The vorticity at which a superconducting ring nucleates in a non-uniform field

The linearized Ginzburg–Landau operator H = (−i∇ − A)² − 6r² acts on the continuum ring 2/3 < r < 1, with ψ = 0 at r = 2/3 and ∂ψ/∂r = 0 at r = 1. The field is B = 10 − 8r², in the hole too, plus a line of 0.25 flux quanta at the centre, so A_φ = 0.25/r + 5r − 2r³. Which angular factor e^(imφ) has the lowest level E, and what is E?

Bounds are rounded outwards (lower ones down, upper ones up). Gaps come from the printed numbers.

The enclosed flux is Φ = 0.25 + 5r² − 2r⁴ quanta, and sector m has the potential (m − Φ)²/r² − 6r². Since 673/324 ≤ Φ ≤ 3.25, any m < 2 or m > 4 has a higher potential everywhere than the nearer of those two, and can't be lowest. Put r = 2/3 + (1/3)x and call the radial function f(x). For f > 0 obeying the boundary conditions, a sector's lowest level lies within the range of Hf/f (Barta). When its numerator and denominator are expanded in x^j(1 − x)^(n − j), with n the larger degree, Hf/f is a weighted mean of the ratios of their coefficients. Numerical solutions suggest separating the sectors at 14.6.

m = 3: Hf = [−(419904 + 419904x + 104976x²)f″ − (209952 + 104976x)f′ − (35015 + 526304x − 35848x² + 35072x³ + 62240x⁴ + 5888x⁵ − 4288x⁶ − 1024x⁷ − 64x⁸)f]/(46656 + 46656x + 11664x²), with f′(1) = 0.
  f = x(28 − 7x − 5x² − x³ + x⁴), f′ = 28 − 14x − 15x² − 4x³ + 5x⁴,
  Hf/f = (17495356 + 9233169x + 7067443x² − 6334641x³ − 3809567x⁴ − 115976x⁵ + 543400x⁶ + 55264x⁷ − 83168x⁸ − 15744x⁹ + 2944x¹⁰ + 960x¹¹ + 64x¹²)/(1306368 + 979776x − 233280x² − 361584x³ − 58320x⁴ + 34992x⁵ + 11664x⁶).
The ratios are 17495356/1306368 ≈ 13.39, 219177441/16656192 ≈ 13.16, 1263325798/96764544 ≈ 13.06, 4421142404/338594256 ≈ 13.06, 10440887704/794505024 ≈ 13.14, 17492721294/1316527344 ≈ 13.29, 21276549900/1579002336 ≈ 13.47, 18892421316/1380492720 ≈ 13.69, 12130760556/872747136 ≈ 13.90, 5482111833/388889424 ≈ 14.10, 1651562622/115870176 ≈ 14.25, 297047088/20715264 ≈ 14.34, 24039504/1679616 ≈ 14.31, all below 14.6.

m = 2: Hf = [−(419904 + 419904x + 104976x²)f″ − (209952 + 104976x)f′ − (123791 + 225632x − 28072x² + 76544x³ + 67424x⁴ + 5888x⁵ − 4288x⁶ − 1024x⁷ − 64x⁸)f]/(46656 + 46656x + 11664x²).
  f = x(16 − 4x − 4x² + x³), f′ = 16 − 8x − 12x² + 4x³,
  Hf/f = (11456272 + 6122940x − 252676x² − 2237871x³ − 1110528x⁴ + 509736x⁵ + 285312x⁶ − 44640x⁷ − 26112x⁸ − 64x⁹ + 768x¹⁰ + 64x¹¹)/(746496 + 559872x − 186624x² − 186624x³ + 11664x⁵).
The ratios are 11456272/746496 ≈ 15.35, 132141932/8771328 ≈ 15.07, 691071684/46469376 ≈ 14.87, 2161305225/146499840 ≈ 14.75, 4487212728/305316864 ≈ 14.70, 6487465932/441564048 ≈ 14.69, 6658643232/452073312 ≈ 14.73, 4848058494/327513456 ≈ 14.80, 2452466808/164462400 ≈ 14.91, 820702368/54482544 ≈ 15.06, 163526364/10707552 ≈ 15.27, 14703201/944784 ≈ 15.56, all above 14.6.

m = 4: Hf = [−(419904 + 419904x + 104976x²)f″ − (209952 + 104976x)f′ + (263713 − 826976x + 43624x² + 6400x³ − 57056x⁴ − 5888x⁵ + 4288x⁶ + 1024x⁷ + 64x⁸)f]/(46656 + 46656x + 11664x²).
  f = x(76 − 19x − 8x² − 11x³ + 6x⁴), f′ = 76 − 38x − 24x² − 44x³ + 30x⁴,
  Hf/f = (56153932 + 20739021x + 38753272x² − 34838755x³ − 9874234x⁴ − 4856344x⁵ + 1085552x⁶ + 709472x⁷ − 326464x⁸ − 91904x⁹ + 13952x¹⁰ + 5440x¹¹ + 384x¹²)/(3545856 + 2659392x − 373248x² − 1108080x³ − 326592x⁴ + 151632x⁵ + 69984x⁶).
The ratios are 56153932/3545856 ≈ 15.836, 694586205/45209664 ≈ 15.364, 3973042015/262906560 ≈ 15.112, 13847205160/921514320 ≈ 15.027, 32638609016/2166902928 ≈ 15.062, 54630138318/3598775568 ≈ 15.180, 66370005162/4325536080 ≈ 15.344, 58783765716/3788595504 ≈ 15.516, 37546913016/2398293360 ≈ 15.656, 16804219581/1069437168 ≈ 15.713, 4979203407/318695472 ≈ 15.624, 871484508/56966976 ≈ 15.298, 67473324/4618944 ≈ 14.608, all above 14.6.

So the ground state has m = 3. Polynomials fitted to flatten Hf/f about the numerical energies, checked exactly, for it and for m = 2, which lies about 1.10 higher:
degree | E ≥ | E ≤ | m = 2 level ≥ | ≤ | E's gap/splitting | seconds
3 | 11.7 | 17.3 | 10.8 | 18.8 | 5.1 | 0.009
4 | 13.2 | 15.5 | 14.82 | 15.49 | 2.1 | 0.01
6 | 13.915 | 13.963 | 15.026 | 15.057 | 0.044 | 0.02
8 | 13.93829 | 13.93881 | 15.041324 | 15.041412 | 4.7e-4 | 0.03
11 | 13.9385459 | 13.9385484 | 15.04136883 | 15.04136935 | 2.3e-6 | 0.05

The candidate sectors' lowest levels are about 15.041 (m = 2), 13.939 (m = 3) and 15.323 (m = 4).

The lowest sector as B is scaled, with the flux line fixed:
factor | m | lower | upper
0.3 | 1 | 13.8747 | 13.8748
0.55 | 2 | 13.9757 | 13.9758
0.85 | 3 | 14.1797 | 14.1798
1 | 3 | 13.9385 | 13.9386
1.1 | 3 | 14.0051 | 14.0052
So E is lower at factor 1 than at 0.85, although the field is stronger.